How small can Co⁹⁺ be?

Co⁹⁺ (argon-like cobalt) has 18 electrons and a fixed nucleus, with H = Σᵢ(−½∇ᵢ² − 27/rᵢ) + W (continuum, nonrelativistic, atomic units), where W sums 1/rᵢⱼ over 153 pairs. What do bounds on energies prove about ⟨Σrᵢ⟩, ⟨Σrᵢ²⟩ and ⟨Σ1/rᵢ²⟩ in an exact ground state, of energy E?

Bounds are rounded outwards (lower ones down, upper ones up), as are the two percentages that pin ⟨Σ1/rᵢ²⟩. The gap and percentages come from the printed numbers.

The Hartree–Fock determinant [Ne] 3s² 3p⁶ ¹S gives E ≤ −1353.6. So for an observable A and any number t, a lower bound L on H + tA gives, in the ground state, t⟨A⟩ ≥ L − E ≥ L + 1353.6. Smearing the 18 electrons to Gaussians of width s lowers their repulsion, and their difference from a screening charge (charges q shaped like exp(−r²/a²)) has a positive Coulomb energy. Dropping that square gives Onsager's inequality W ≥ Σᵢu(rᵢ) − D, with u(r) = maxₛ[Σq erf(r/√(a² + s²))/r − 1/(√(2π)s)] and D = ΣΣqq′/√(π(a² + a′²)). That leaves independent electrons, whose lowest levels we add up. At t = 0, (q, a) = (2, 0.06), (6.8, 0.19), (9, 0.61) gives D ≤ 394.91 (the unrounded sum of self-energies near 26.6, 97.1, 53.0 and cross terms near 77.0, 33.1, 108). At a few radii, with one term for each Gaussian and the smeared electron's self-energy last, adding the terms as rounded:

r | best s | u(r) | screened charge 27 − ru
0.05 | 0.045 | 26.2 + 38.5 + 16.6 − 8.9 = 72.4 | 23.4
0.1 | 0.062 | 18.0 + 35.4 + 16.4 − 6.4 = 63.4 | 20.7
0.2 | 0.097 | 9.9 + 27.7 + 15.9 − 4.1 = 49.4 | 17.1
0.5 | 0.22 | 3.99 + 13.40 + 13.04 − 1.81 = 28.62 | 12.7
1 | 0.43 | 2.00 + 6.78 + 8.48 − 0.93 = 16.33 | 10.7
2 | 0.95 | 1.00 + 3.39 + 4.44 − 0.42 = 8.41 | 10.2

Lower bounds on the filled levels of −½∇² − 27/r + u are 1s² −293.52, 2s² −43.91, 2p⁶ −40.05, 3s² −12.12, 3p⁶ −10.84, so E ≥ −1004.44 − 394.91 ≥ −1399.4. That gap, 45.8 or 3.4% of the upper bound's size, gets divided by t, so t can't be small, while a large t distorts the atom.

The virial theorem puts the kinetic energy at T ≤ 1399.4. Hardy's inequality gives ⟨Σ1/rᵢ²⟩ ≤ 8T ≤ 11196. Filling oscillator shells, 2 × 1.5 + 6 × 2.5 + 10 × 3.5 = 53, gives ⟨Σrᵢ²⟩ ≥ 53²/2T ≥ 1.00. Filling hydrogenic ones gives ⟨Σ1/rᵢ⟩ ≤ 2√((2/2 + 8/8 + 8/18)T) ≤ 117, so ⟨Σrᵢ⟩ ≥ 18²/117 ≥ 2.76. Adding tA to the one-electron potential, and refitting the screening, gives, around the best t:

A | t | L | ⟨A⟩
Σ1/rᵢ² | −0.02 | −1476.7 | ≤ 6155
Σ1/rᵢ² | −0.05 | −1630.0 | ≤ 5528
Σ1/rᵢ² | −0.1 | −2145.7 | ≤ 7921
Σ1/rᵢ² | 0.03 | −1306.2 | ≥ 1580
Σ1/rᵢ² | 0.07 | −1209.7 | ≥ 2055
Σ1/rᵢ² | 0.15 | −1071.3 | ≥ 1882
Σrᵢ | 20 | −1264.3 | ≥ 4.46
Σrᵢ | 50 | −1088.5 | ≥ 5.30
Σrᵢ | 100 | −846.1 | ≥ 5.07
Σrᵢ² | 20 | −1325.5 | ≥ 1.40
Σrᵢ² | 50 | −1246.3 | ≥ 2.14
Σrᵢ² | 100 | −1154.7 | ≥ 1.98

With the term 50r², (q, a) = (1.7, 0.058), (6.1, 0.18), (10.1, 0.38) gives D ≤ 487.06 and, per electron, the lower bounds 1s² −286.05, 2s² −33.99, 2p⁶ −30.58, 3d⁸ 8.05, so H + tA ≥ −759.16 − 487.06 ≥ −1246.3. Hence ⟨Σrᵢ²⟩ ≥ (−1246.3 + 1353.6)/50 ≥ 2.14. Compared with t = 0, this filling has 8 more in 3d, with 2 fewer in 3s and 6 fewer in 3p.

With the term 50r, (q, a) = (1.8, 0.056), (6.9, 0.18), (9.3, 0.4) gives D ≤ 501.05 and, per electron, the lower bounds 1s² −280.77, 2s² −24.61, 2p⁶ −21.89, 3s² 19.19, 3d⁶ 19.39, so H + tA ≥ −587.38 − 501.05 ≥ −1088.5. Hence ⟨Σrᵢ⟩ ≥ (−1088.5 + 1353.6)/50 ≥ 5.30.

The term −0.05/r² lowers the effective l of s states to √(¼ − 0.1) − ½ = −0.11. Then (q, a) = (1.9, 0.05), (6.7, 0.17), (9.3, 0.59) gives D ≤ 421.88 and, per electron, the lower bounds 1s² −384.71, 2s² −51.07, 2p⁶ −40.78, 3s² −13.32, 3p⁶ −10.87, so H + tA ≥ −1208.10 − 421.88 ≥ −1630.0. Hence ⟨Σ1/rᵢ²⟩ ≤ (−1630.0 + 1353.6)/(−0.05) ≤ 5528.

For comparison, per electron in the determinant's (not canonical) orbitals:

subshell | ⟨1/r²⟩ | ⟨r⟩ | ⟨r²⟩
1s | 1414 | 0.0569 | 0.00434
2s | 135 | 0.257 | 0.0779
2p | 44.1 | 0.225 | 0.0620
3s | 24.3 | 0.712 | 0.577
3p | 7.70 | 0.719 | 0.596
sum over all 18 | 3457 | 7.72 | 5.27

So ⟨Σ1/rᵢ²⟩, of which 1s supplies 82%, is pinned between 59% and 160% of the determinant's value. The bound on ⟨Σrᵢ⟩ reaches 69% (from T alone, 36%), and that on ⟨Σrᵢ²⟩, of which 3p supplies 68%, reaches 41% (from T alone, 19%). Neither gets an upper bound, since for t < 0 the energy is unbounded below.